Ising model on the stacked triangular lattice, with J₁, J₂ and J₄

The infinite stacked triangular lattice consists of the integer points (x, y, z), with metric R² = x² + xy + y² + 2z². Each site has a spin σ = ±1, and H = Σ J σᵢσⱼ, counting each pair once, with couplings labelled by symmetry class.

class | R² | example | pairs per site
1 | 1 | (0,0,0) to (1,0,0) | 3
2 | 2 | (0,0,0) to (0,0,1) | 1
4 | 4 | (0,0,0) to (2,0,0) | 3

Bound the ground-state energy per site, E₀, for (J₁, J₂, J₄) = (1, 1, 1), (2, −1, 2), (−5, 2, 3) and (−3, −1, 3).

With spatial averages C = ⟨σᵢσⱼ⟩, the energy per site is E = 3J₁C₁ + J₂C₂ + 3J₄C₄. An inequality that holds in every state of a small cluster can be averaged over all the cluster's symmetry images. That makes it a linear constraint on these moments in any configuration, periodic or not. Below, a, b, c, … are the values on a cluster's sites, in order, and brackets give the classes of their pairs. Each step adds a constraint that the last optimum violates, and minimizes E again. The steps were picked from a wider search, with the final certificate known.

For (1, 1, 1), E = 3C₁ + C₂ + 3C₄. Term by term, E ≥ −7 at the moments (C₁, C₂, C₄) = (−1, −1, −1).
On the equilateral triangle a (0,0,0), b (2,0,0), c (0,2,0) [all pairs in class 4], ⟨(a+b+c)²⟩ = 3 + 6C₄ ≥ 1, as the sum is odd, so L₁ = 1 + 3C₄ ≥ 0. It was −2 at the last optimum; now linear programming gives E ≥ −5 at (−1, −1, −1/3).
On the equilateral triangle a (0,0,0), b (1,0,0), c (0,1,0) [all pairs in class 1], (a+b+c)² ≥ 1 gives L₂ = 1 + 3C₁ ≥ 0. It was −2; now E ≥ −3 at (−1/3, −1, −1/3).
The certificate is E + 3 = L₁ + L₂ + (1 + C₂), in which no term is negative. From above, a search of periodic cells suggests σ = −1 only where 2x + y + 2z ≡ 0, 1 mod 4 (4-site cell). Per cell 8 of 12, 4 of 4 and 8 of 12 pairs are antiparallel, which matches the optimum, so E₀ = −3.
Relative to the ordering energy (a uniformly random configuration’s energy minus this one’s), 3, the gap went 133%, 67%, 0, and dropping one constraint reopens it to 67% (L₁) or 67% (L₂). For general couplings the multipliers are J₄ on L₁, J₁ on L₂ and J₂ on (1 + C₂). Varying J₂ alone, the proof holds for J₂ ≥ 0. Below 0 the structure is beaten by σ = −1 only where x − y ≡ 0 mod 3 (3-site cell), with moments (−1/3, 1, −1/3).

For (2, −1, 2), E = 6C₁ − C₂ + 6C₄. With L₁ and L₂, E ≥ −5 at (−1/3, 1, −1/3).
The certificate is E + 5 = 2L₁ + 2L₂ + (1 − C₂). Take σ = −1 only where x − y ≡ 0 mod 3 (3-site cell). Per cell 6 of 9, 0 of 3 and 6 of 9 pairs are antiparallel, which matches the optimum, so E₀ = −5.
Relative to the ordering energy, 5, dropping one constraint reopens the gap to 80% (L₁) or 80% (L₂). For general couplings the multipliers are J₄ on L₁, J₁ on L₂ and −J₂ on (1 − C₂). Varying J₂ alone, the proof holds for J₂ ≤ 0. Above 0 the structure is beaten by σ = −1 only where 2x + y + 2z ≡ 0, 1 mod 4 (4-site cell), with moments (−1/3, −1, −1/3).

For (−5, 2, 3), E = −15C₁ + 2C₂ + 9C₄. With L₁ and L₂, E ≥ −20 at (1, −1, −1/3).
On (0,0,0), (1,0,0), (2,0,0) [ab, bc in class 1; ac in 4], (a−b+c)² ≥ 1 gives L₃ = 1 − 2C₁ + C₄ ≥ 0. It was −4/3; now E ≥ −10 at (1/3, −1, −1/3).
The certificate is E + 10 = (1/2)L₁ + (15/2)L₃ + 2(1 + C₂). Take σ = −1 only where y + 2z ≡ 0, 1 mod 4 (4-site cell). Per cell 4 of 12, 4 of 4 and 8 of 12 pairs are antiparallel, which matches the optimum, so E₀ = −10.
Relative to the ordering energy, 10, the gap went 100%, 0, and dropping one constraint reopens it to 10% (L₁) or 100% (L₃). As C₁ = 1/3 + (1/6)L₁ − (1/2)L₃, any configuration within ε of E₀ has 1/3 − (1/15)ε ≤ C₁ ≤ 1/3 + (1/3)ε.

For (−3, −1, 3), E = −9C₁ − C₂ + 9C₄. With L₁ to L₃, E ≥ −7 at (1/3, 1, −1/3).
The certificate is E + 7 = (3/2)L₁ + (9/2)L₃ + (1 − C₂). Take σ = −1 only where y ≡ 0, 1 mod 4 (4-site cell). Per cell 4 of 12, 0 of 4 and 8 of 12 pairs are antiparallel, which matches the optimum, so E₀ = −7.
Relative to the ordering energy, 7, dropping one constraint reopens the gap to 43% (L₁) or 86% (L₃). The simpler choice of σ = −1 only where x − y ≡ 0 mod 3 (3-site cell) has moments (−1/3, 1, −1/3), so the certificate's nonzero term is L₃ = 4/3, and it lies (9/2)·(4/3) = 6 above the lower bound.

The searches whose results were kept took 0.9 s.